Replacing the long-range repulsion in a 12-dot piece of the triangular lattice by a short-range lower bound

The dots, with one orbital each, lie on a triangular grid:

           1
 2   3   4   5
   6   7   8   9  10
        11      12

The 20 nearest-neighbour bonds are 2–3–4–5, 6–7–8–9–10, 1–4, 1–5, 2–6, 3–6, 3–7, 4–7, 4–8, 5–8, 5–9, 7–11, 8–11, 9–12 and 10–12. The Hamiltonian is H = −t Σ hᵢⱼ + U Σ nᵢ↑nᵢ↓ + Σ Vᵢⱼnᵢnⱼ, where hᵢⱼ = Σσ (c†ᵢσ cⱼσ + h.c.) hops along a bond. Here t = 1 and U = 12, so energies are in units of t. The last sum has each pair of dots once. At r spacings apart, Vᵢⱼ is 4/r rounded to 0.01.

E₀ is the lowest energy of this finite extended Hubbard model with three electrons. How much of the repulsion can a short-range model keep, while staying below it as an operator?

Bounds are rounded outwards (lower ones down, upper ones up), and the uniform repulsion W is rounded down. Errors come from the printed numbers.

Up to one-body terms the repulsion is ½Σᵢⱼ Vᵢⱼnᵢnⱼ, with Vᵢᵢ = U. Some of its rows are:
dot 1: 12.00, 1.51, 2.31, 4.00, 4.00, 1.51, 2.00, 2.31, 2.00, 1.51, 1.51, 1.33
dot 2: 1.51, 12.00, 4.00, 2.00, 1.33, 4.00, 2.31, 1.51, 1.11, 0.87, 1.51, 0.92
dot 3: 2.31, 4.00, 12.00, 4.00, 2.00, 4.00, 4.00, 2.31, 1.51, 1.11, 2.00, 1.15
dot 4: 4.00, 2.00, 4.00, 12.00, 4.00, 2.31, 4.00, 4.00, 2.31, 1.51, 2.31, 1.51
dot 5: 4.00, 1.33, 2.00, 4.00, 12.00, 1.51, 2.31, 4.00, 4.00, 2.31, 2.00, 2.00
dot 6: 1.51, 4.00, 4.00, 2.31, 1.51, 12.00, 4.00, 2.00, 1.33, 1.00, 2.31, 1.11

Put xᵢ = nᵢ − ρᵢ, with ρ = (0.14, 0.29, 0.28, 0.27, 0.19, 0.3, 0.24, 0.21, 0.23, 0.4, 0.09, 0.36) rounded from the density of H's numerical ground state, so that Σxᵢ = 0; all eigenvalues below are on such neutral vectors. If V − W is positive semidefinite on them, dropping ½x·(V − W)x can only lower the energy. This is Onsager's argument, and it leaves the repulsion W and a one-body potential. The simpler model's ground state, tried in the full H, also gives an upper bound. A uniform on-site W can be as large as V's least eigenvalue, 6.464, whose charge pattern is (0.13, −0.13, 0.36, −0.55, 0.15, −0.04, −0.03, 0.51, −0.43, 0.11, −0.18, 0.11). With W = 6.46, the dropped term's mean in H's numerical ground state is spread over V's eigenvectors as follows.

eigenvalue v | ⟨x²⟩ along it | ½(v − 6.46)⟨x²⟩
6.464 | 0.2454 | 0.0005
6.656 | 0.2454 | 0.024
6.936 | 0.1962 | 0.047
7.184 | 0.2386 | 0.086
7.910 | 0.3492 | 0.253
8.182 | 0.2833 | 0.244
8.939 | 0.1567 | 0.194
9.168 | 0.2197 | 0.297
12.374 | 0.1342 | 0.397
13.705 | 0.0910 | 0.330
17.745 | 0.0458 | 0.258

A small semidefinite program then chooses, for each of three ranges, a W that is positive semidefinite on neutral vectors and makes that mean nearly least, and V − W ⪰ 0 is checked exactly after rounding. The longest-ranged W is not shown. The table has each entry where some W isn't 0.

dot or pair | V | W on-site | W up to one bond
1 | 12.00 | 7.84 | 9.76
2 | 12.00 | 7.14 | 9.85
3 | 12.00 | 6.96 | 8.81
4 | 12.00 | 5.99 | 8.87
5 | 12.00 | 6.66 | 8.68
6 | 12.00 | 7.49 | 9.19
7 | 12.00 | 5.77 | 8.90
8 | 12.00 | 5.97 | 8.43
9 | 12.00 | 6.43 | 8.50
10 | 12.00 | 8.02 | 9.64
11 | 12.00 | 7.73 | 8.99
12 | 12.00 | 7.67 | 9.72
1–4 | 4.00 | 0 | 1.68
1–5 | 4.00 | 0 | 1.71
2–3 | 4.00 | 0 | 1.52
2–6 | 4.00 | 0 | 1.79
3–4 | 4.00 | 0 | 1.21
3–6 | 4.00 | 0 | 1.40
3–7 | 4.00 | 0 | 1.15
4–5 | 4.00 | 0 | 1.22
4–7 | 4.00 | 0 | 1.07
4–8 | 4.00 | 0 | 1.06
5–8 | 4.00 | 0 | 1.02
5–9 | 4.00 | 0 | 0.89
6–7 | 4.00 | 0 | 1.28
7–8 | 4.00 | 0 | 1.32
7–11 | 4.00 | 0 | 1.49
8–9 | 4.00 | 0 | 0.97
8–11 | 4.00 | 0 | 1.09
9–10 | 4.00 | 0 | 1.30
9–12 | 4.00 | 0 | 1.35
10–12 | 4.00 | 0 | 1.98

Each interacting model's energy is certified by Cholesky factorization in every spin sector, in about 0.07 s. The best determinant found gives −2.613, which is 0.313 above the last row's upper bound. Errors are measured from that bound, as shares of this correlation energy.

W | largest eigenvalue of V − W | dropped term's mean in H's state | Σ⟨nᵢ↑nᵢ↓⟩ in the simpler model | E₀ ≥ | E₀ ≤ | lower bound's error
none (Hartree) | 17.75 | 9.255 | 0.25 | −13.953 | 1.503 | 3523%
uniform on-site | 11.29 | 2.131 | 0.04 | −5.369 | −2.342 | 781%
on-site | 10.64 | 1.579 | 0.05 | −4.816 | −2.373 | 604%
up to one bond | 5.13 | 0.464 | 0.02 | −3.415 | −2.899 | 156%
up to two bonds | 1.59 | 0.137 | 0.02 | −3.071 | −2.918 | 46%
all of V | 0.00 | 0.000 | 0.02 | −2.927 | −2.926 | –

Cutting V off in the fluctuations x, while keeping the one-body potential, isn't safe. Taking U alone or U and the bonds' Vᵢⱼ as W leaves least eigenvalues of −5.54 and −6.30 in V − W, and gives energies of about 0.915 and −2.665, both above E₀.